Temple's bound with a proved gap for a C₈H₆ hydrocarbon with two squares in the Hubbard model

The molecule is C₈H₆, with the SMILES C=CC1=C2C=CC2=C1. Its eight carbons, numbered in that order, have one π orbital each, and the nine bonds are 1–2–…–8, 3–8 and 4–7. The Hamiltonian is H = −t Σ hᵢⱼ + U Σ nᵢ↑nᵢ↓, where hᵢⱼ = Σσ (c†ᵢσ cⱼσ + h.c.) hops along a bond. Here t = 1 and U = 0.75, so energies are in units of t.

With eight π electrons and total spin 0, this finite lattice model has 1,764 multiplets, with energies E₀ ≤ E₁ ≤ …. We bound E₀ from both sides, using only products of the Hamiltonian with vectors.

Bounds are rounded outwards: lower ones (including Temple's ρ) down, and upper ones (the mean energies) up. Differences and percentages come from the printed numbers.

Temple's inequality says that a state with mean energy m and variance σ² gives E₀ ≥ m − σ²/(ρ − m), provided that m < ρ ≤ E₁. It follows from ⟨(H − E₀)(H − ρ)⟩ ≥ 0. A Ritz value for E₁ is an upper bound, so it can't serve as ρ. But the repulsion is positive, so no level Eⱼ falls as U grows, and at U = 0 all are known. The Hückel levels are ±2.4870, ±1.4460, ±0.7704 and ±0.3610. Listing their occupations from the lowest up, the free singlets begin:

level | occupations | energy
E₀ | 2222 | −10.1288
E₁ | 22211 | −9.4068
E₂–E₃ | 222101, 22121 | −8.9974
E₄ | 22202 | −8.6848
E₅ | 221201 | −8.5880
E₆–E₇ | 2221001, 21221 | −8.3218
E₈–E₉ | 222011, 22112 | −8.2754
E₁₀–E₁₁ | 2212001, 212201 | −7.9124

The free E₁ gives ρ = −9.407, but at U = 0.75 the best trial state has m = −8.724245, which is above it. So start from E₁₀ ≥ −7.913 and raise U in steps, with the start and the steps planned from the numerical low spectrum up to the final U. Eⱼ ≥ x means that at most j levels lie below x, so finding i of them in a window under x leaves at most j − i below the window, there and at all larger U. Residuals verify each value to 10⁻⁴ (0.03 s in all, without the planning).

U | known | eigenvalues found below that | conclusion
0.15 | E₁₀ ≥ −7.913 | −7.9510, −7.9745, −7.9979, −8.0313 | E₆ ≥ −8.032
0.25 | E₆ ≥ −8.032 | −8.0486, −8.1982 | E₄ ≥ −8.199
0.35 | E₄ ≥ −8.199 | −8.2497, −8.3193 | E₂ ≥ −8.320
0.5 | E₂ ≥ −8.320 | −8.3582 | E₁ ≥ −8.359

So ρ = −8.359 is valid at U = 0.75, whereas such a chain from E₄ or E₆ is estimated to end near −8.88 or −8.67. The trial states are Lanczos vectors grown from the free ground singlet, which has Σ⟨nᵢ↑nᵢ↓⟩ = 8×0.250 = 2.000, and so m ≈ −10.1288 + 0.75×2.000. The tridiagonal matrix begins with −8.63, −3.53, −2.33, −0.86, 0.96 on its diagonal and 0.64, 2.08, 3.24, 3.76 beside it. Lehmann's bound is Temple's for the vector of the same Krylov space that makes it highest. Widths are shares of the 0.0962 that m gains in all.

Lanczos steps | m ≥ E₀ | σ² | ρ − m | Temple | width | Lehmann | width
0 | −8.628 | 0.406 | 0.269 | −10.14 | 1572% | −10.14 | 1572%
1 | −8.707 | 0.0646 | 0.348 | −8.90 | 201% | −8.87 | 169%
2 | −8.7187 | 0.0217 | 0.3597 | −8.780 | 64% | −8.762 | 45%
3 | −8.722 | 0.00850 | 0.363 | −8.746 | 25% | −8.737 | 16%
4 | −8.7235 | 0.00325 | 0.3645 | −8.7325 | 9.4% | −8.7289 | 5.6%
6 | −8.72414 | 0.000474 | 0.36514 | −8.7255 | 1.4% | −8.72494 | 0.83%
8 | −8.724234 | 0.000069 | 0.365234 | −8.72443 | 0.20% | −8.72435 | 0.12%
10 | −8.724245 | 0.00000514 | 0.365245 | −8.724260 | 0.016% | −8.724256 | 0.011%

Taking E₀ ≈ −8.724245, after one step the upper bound is off by 0.017 and Temple's by 0.18. The inequality allows the admixed states to sit at ρ, 0.365 above E₀, while their typical excitation energy σ²/(m − E₀) is 0.0646/0.017 ≈ 3.8. The numerical E₁ ≈ −7.858 in place of ρ would narrow Temple's last bracket by a factor of 2.37. Temple's last bound is −8.724260, and Lehmann's best gives −8.724256 ≤ E₀ ≤ −8.724245. This singlet is nondegenerate, with the next at least 0.365245 higher.